A quantum dot of 20 unit cubes in two layers

Layer 1:
· A B C ·
· D E F ·
G H I J ·
K L M N ·

Layer 2:
· · · · ·
· O P · ·
· Q R S T
· · · · ·

Layers are stacked along z, with x to the right and y up the page. Bound the lowest eigenvalue λ of the continuum −∇² in the union of A to T, with ψ = 0 on its surface. How much does λ rise when one cube is removed?

Bounds, including those on each rise, are rounded outwards (lower ones down, upper ones up). Gaps and rises come from the printed bounds.

Enlarging the dot lowers λ, so the enclosing 5×4×2 box gives λ ≥ π²(1/25 + 1/16 + 1/4) ≥ 3.479. The ball of the same volume 20, with a radius just under 1.6839, lies lower too (Faber–Krahn), so λ ≥ π²/1.6839² ≥ 3.480. Along a wall-to-wall chord of length ℓ, the kinetic energy is at least π²/ℓ² per unit probability. Summed over the axis-parallel chords through a point, 1/ℓ² is 1/16 + 1/16 + 1/4 = 3/8 in H, I and J; 1/16 + 1/9 + 1/4 = 61/144 in D and E; 1/16 + 1/4 + 1/4 = 9/16 in Q and R; 1/4 + 1/4 + 1/4 = 3/4 in O and P; 1/16 + 1/16 + 1 = 9/8 in L, M and N; 1/16 + 1/9 + 1 = 169/144 in A, B, C and F; and no less in G, K, S and T. So λ ≥ 3π²/8 ≥ 3.701.

A plane section, which costs at least its own lowest level (certified separately), can replace two of the chords. Each cube then pays for its section and for the chord normal to it.

normal | sections and their lower bounds | a cheapest cube | λ ≥
x | ADHLOQ, BEIMPR 4.48; CFJNS 8.03; GK 12.33; T 19.73 | H: 4.48 + π²/16 | 5.09
y | GHIJQRST 3.43; DEFOP 4.69; KLMN 10.48; ABC 10.96 | H: 3.43 + π²/16 | 4.04
z | ABCDEFGHIJKLMN 1.57; OPQRST 4.69 | D: 1.57 + π²/4 | 4.03

The inscribed 2×2×2 box DEHIOPQR gives λ ≤ 3π²/4 ≤ 7.403. A better trial state mixes the normalized ground states of four boxes, each extended by zero: u₁ on DEHIOPQR (2×2×2, level 7.403), u₂ on ABCDEFHIJLMN (3×4×1, level 11.59), u₃ on GHIJKLMN (4×2×1, level 12.96) and u₄ on HIJQRS (3×1×2, level 13.44). Where they overlap, (∫uᵢuⱼ, ∫∇uᵢ·∇uⱼ) is (0.412, 1.73) for u₁u₂; (0.162, 0.101) for u₁u₃; (0.486, 2.94) for u₁u₄; (0.534, 5.94) for u₂u₃; (0.347, 1.46) for u₂u₄; (0.321, 1.79) for u₃u₄. These are rounded to the safe side, and ψ = 10u₁ + 2u₂ + u₃ + u₄ has ∫ψ² ≥ 139.606 and ∫|∇ψ|² ≤ 976.26, so λ ≤ 6.993.

Hersch's method gives each shared face its own number p, and adds p∫ψ² over that face to the energy on one side and −p∫ψ² on the other, which changes nothing in total. Each cube then separates into intervals with these Robin coefficients at their ends (∞ at walls), and λ is at least the lowest cube's level. The table gives each interval's two coefficients and its ground state, with rounded constants and coordinates measured within the cube, and adds up the exact levels, each rounded down.

cube | x ends: ground state | y | z | level ≥
A | (∞, −0.3): sin(1.35x) | (−2.4, ∞): sinh(2.36(1−y)) | (∞, ∞): sin(πz) | 1.82 − 5.56 + 9.86 = 6.12
B | (0.3, 1.6): cos(1.18x − 0.25) | (−2.3, ∞): sinh(2.25(1−y)) | (∞, ∞): sin(πz) | 1.39 − 5.06 + 9.86 = 6.19
C | (−1.6, ∞): sinh(1.43(1−x)) | (−1.5, ∞): sinh(1.29(1−y)) | (∞, ∞): sin(πz) | −2.04 − 1.66 + 9.86 = 6.16
D | (∞, −0.2): sin(1.43x) | (−0.3, 2.4): sin(0.891(1−y) + 0.36) | (∞, 0.3): sin(1.74z) | 2.05 + 0.79 + 3.03 = 5.87
E | (0.2, 1.9): sin(1.18(1−x) + 0.56) | (−0.1, 2.3): sin(1.05(1−y) + 0.43) | (∞, 0.6): sin(1.88z) | 1.39 + 1.09 + 3.53 = 6.01
F | (−1.9, ∞): sinh(1.80(1−x)) | (−0.9, 1.5): sinh(0.793(1−y) + 0.59) | (∞, ∞): sin(πz) | −3.24 − 0.63 + 9.86 = 5.99
G | (∞, −3): sinh(2.98x) | (1.7, ∞): sin(2.22(1−y)) | (∞, ∞): sin(πz) | −8.91 + 4.94 + 9.86 = 5.89
H | (3, −0.3): sin(0.958x + 0.31) | (2.2, 0.3): sin(1.28y + 0.53) | (∞, 0.5): sin(1.84z) | 0.91 + 1.62 + 3.37 = 5.90
I | (0.3, 1.2): cos(1.10x − 0.27) | (2.2, 0.1): sin(1.17y + 0.49) | (∞, 0.5): sin(1.84z) | 1.20 + 1.36 + 3.37 = 5.93
J | (−1.2, ∞): sinh(0.790(1−x)) | (2.1, 0.9): cos(1.49y − 0.95) | (∞, 1.2): sin(2.09z) | −0.63 + 2.23 + 4.37 = 5.97
K | (∞, −1.4): sinh(1.14x) | (∞, −1.7): sinh(1.55y) | (∞, ∞): sin(πz) | −1.31 − 2.42 + 9.86 = 6.13
L | (1.4, −0.2): sin(0.805x + 0.52) | (∞, −2.2): sinh(2.14y) | (∞, ∞): sin(πz) | 0.64 − 4.58 + 9.86 = 5.92
M | (0.2, 0.9): cos(0.959x − 0.21) | (∞, −2.2): sinh(2.14y) | (∞, ∞): sin(πz) | 0.91 − 4.58 + 9.86 = 6.19
N | (−0.9, ∞): sin(0.542(1−x)) | (∞, −2.1): sinh(2.03y) | (∞, ∞): sin(πz) | 0.29 − 4.12 + 9.86 = 6.03
O | (∞, −0.4): sin(1.26x) | (0, ∞): cos(πy/2) | (−0.3, ∞): sin(1.35(1−z)) | 1.59 + 2.46 + 1.82 = 5.87
P | (0.4, ∞): sin(1.79(1−x)) | (−0.4, ∞): sin(1.26(1−y)) | (−0.6, ∞): sin(1.05(1−z)) | 3.20 + 1.59 + 1.10 = 5.89
Q | (∞, −0.2): sin(1.43x) | (∞, 0): sin(πy/2) | (−0.5, ∞): sin(1.17(1−z)) | 2.05 + 2.46 + 1.35 = 5.86
R | (0.2, 1.8): sin(1.17(1−x) + 0.57) | (∞, 0.4): sin(1.79y) | (−0.5, ∞): sin(1.17(1−z)) | 1.35 + 3.20 + 1.35 = 5.90
S | (−1.8, 3.7): sinh(1.76(1−x) + 0.52) | (∞, ∞): sin(πy) | (−1.2, ∞): sinh(0.790(1−z)) | −3.11 + 9.86 − 0.63 = 6.12
T | (−3.7, ∞): sinh(3.70(1−x)) | (∞, ∞): sin(πy) | (∞, ∞): sin(πz) | −13.66 + 9.86 + 9.86 = 6.06

Hence λ ≥ 5.86, set by Q, which beats the planes' 5.09. Subdividing tightens this. Each row below uses the optimal p on its grid for the lower bound, and Rayleigh–Ritz with piecewise triquadratic functions for the upper one. Graded parts grow as 1:3:5 from both ends.

parts per side | numbers p | functions | lower | upper | gap/upper | time
1 | 31 | 65 | 5.94 | 6.53 | 9.0% | 10 ms
2 equal | 364 | 859 | 6.09 | 6.42 | 5.1% | 70 ms
4 equal | 3376 | 8471 | 6.22 | 6.39 | 2.7% | 0.9 s
4 graded | 3376 | 8471 | 6.26 | 6.38 | 1.9% | 1.0 s
6 graded | 11916 | 30515 | 6.314 | 6.369 | 0.86% | 17 s

Removing a cube can only raise λ. The same method encloses the new level, here for seven of the cubes, favouring the well-occupied ones, beside the (uncertified) probability that each held before. Rises are measured from [6.314, 6.369].

removed | probability | lower | upper | rise
E | 15% | 8.86 | 9.17 | 39% to 46%
F | 0.8% | 6.525 | 6.621 | 2.4% to 4.9%
H | 12% | 8.22 | 8.54 | 29% to 36%
I | 19% | 9.34 | 9.67 | 46% to 54%
O | 7.6% | 7.73 | 7.99 | 21% to 27%
P | 9.5% | 8.36 | 8.61 | 31% to 37%
R | 12% | 8.75 | 9.02 | 37% to 43%